Ground-state phase diagram of the 3-state Potts model on the cation lattice of the Th₃P₄ structure type

The infinite cation lattice of the Th₃P₄ structure type has sites (1,0,−2), (−2,1,0), (2,3,0), (0,−2,1), (3,0,2), (0,2,3), repeated with periods (4,4,4), (4,−4,4) and (−4,4,4), with metric R² = x² + y² + z². Each site has one of 3 colours s, and H = Σ J δ(sᵢ, sⱼ), counting each pair once, with couplings labelled by symmetry class.

class | R² | example | pairs per site
1 | 14 | (−2,1,0) to (0,−2,1) | 4
2 | 20 | (−2,1,0) to (2,3,0) | 2

Bound the ground-state energy per site, E₀, for all real J₁ and J₂.

With spatial averages P = ⟨δ(sᵢ, sⱼ)⟩, the energy per site is E = 4J₁P₁ + 2J₂P₂. An inequality that holds in every state of a small cluster can be averaged over all the cluster's symmetry images. That makes it a linear constraint on these moments in any configuration, periodic or not. Below, a, b, c, … are the values on a cluster's sites, in order, and brackets give the classes of their pairs.

On the triangle a (1,0,−2), b (−2,1,0), c (2,3,0) [ab, ac in class 1; bc in 2], weights −1, 1, 1 give ⟨Σ N²⟩ = 3 − 4P₁ + 2P₂ ≥ 1, or L₁ = 1 − 2P₁ + P₂ ≥ 0. Here N is the total weight of the sites of one colour, and 3 integers with a given sum have the least Σ N² when as equal as possible.
On the tetrahedron a (1,0,−2), b (−1,4,−2), c (−2,1,0), d (2,3,0) [ac, ad, bc, bd in 1; ab, cd in 2], unit weights give ⟨Σ N²⟩ = 4 + 8P₁ + 4P₂ ≥ 4+1+1, or L₂ = −1 + 4P₁ + 2P₂ ≥ 0.
On a (4,2,−3), b (1,0,−2), c (4,−2,−1), d (−2,1,0), e (6,1,0), f (2,3,0), g (0,−2,1), k (3,0,2), l (0,2,3), with [ab] for δ(a, b), add these lines, whose means follow the arrows:
  10([bg] + [ck]) + 8([bc] + [bf] + [fk] + [gk]) + 2([ab] + [bd] + [ek] + [kl]) → 60P₁
  4([bk] + [cg]) − ([ac] + [gl]) → 6P₂
  4([cf] + [fg]) − 2([ak] + [be] + [bl] + [dk]) → 0, in a further class 3, with R² = 30
  [ad] + [el] − ([cd] + [eg]) → 0, in a further class 4, with R² = 46
Over 3⁹ states the least sum is 6, so L₃ = −1 + 10P₁ + P₂ ≥ 0.

These, with the obvious P₂ ≥ 0 and 1 − P₂ ≥ 0, enclose a polygon with 5 vertices. As E is linear, its least value at a vertex bounds E₀ from below.

vertex | k with Lₖ = 0 | P₁ | P₂ | E
I | 1 | 1 | 1 | 4J₁ + 2J₂
II | 1 | 1/2 | 0 | 2J₁
III | 2 | 1/4 | 0 | J₁
IV | 3 | 0 | 1 | 2J₂
V | 2, 3 | 1/16 | 3/8 | (J₁ + 3J₂)/4

Periodic structures realize these:
I: colour 1 everywhere.
II: colour 1 where x − y + z ≡ 3 mod 4; otherwise colour 2 (6-site cell).
III: colour 1 where x + y ≡ 6, 7 mod 8; colour 2 for 1, 2; otherwise colour 3 (6-site cell).
IV: colour 1 where x ≡ 1, 3 mod 4; colour 2 for 2; otherwise colour 3 (6-site cell).
V: colour 1 at (1,0,−10), (2,−3,−4), (−2,−1,−4), (−1,4,−2), (4,6,−1), (6,1,0), (0,−2,1), (−5,0,2), (−3,4,2), (0,2,3), (4,2,5), (2,3,8); colour 2 at (−4,2,−3), (1,0,−2), (−4,−2,−1), (2,−5,0), (−10,1,0), (0,6,1), (3,0,2), (5,4,2), (2,−3,4), (−2,−1,4), (−1,4,6), (0,2,11); otherwise colour 3, with periods (8,0,−8), (0,8,−8), (8,8,8) (36-site cell).

As all 5 are realized, the bound is always exact. A realized vertex is a ground state wherever no adjacent vertex (in brackets) is lower:
I: J₁ + J₂ ≤ 0 (II), J₁ ≤ 0 (IV).
II: J₁ + J₂ ≥ 0 (I), J₁ ≤ 0 (III).
III: J₁ ≥ 0 (II), J₂ ≥ J₁ (V).
IV: J₁ ≥ 0 (I), J₁ ≥ 5J₂ (V).
V: J₁ ≥ J₂ (III), 5J₂ ≥ J₁ (IV).

The last table starts from the box in which each moment has its own range, and admits the Lₖ by cluster size. It counts the region's vertices and those that a structure realizes. The searches whose results were kept took 0.6 s.

inequalities | vertices | realized | relative area
none | 4 | 2 | 1.49
up to 3 sites | 4 | 3 | 1.12
up to 4 sites | 5 | 4 | 1.02
up to 9 sites | 5 | 5 | 1.00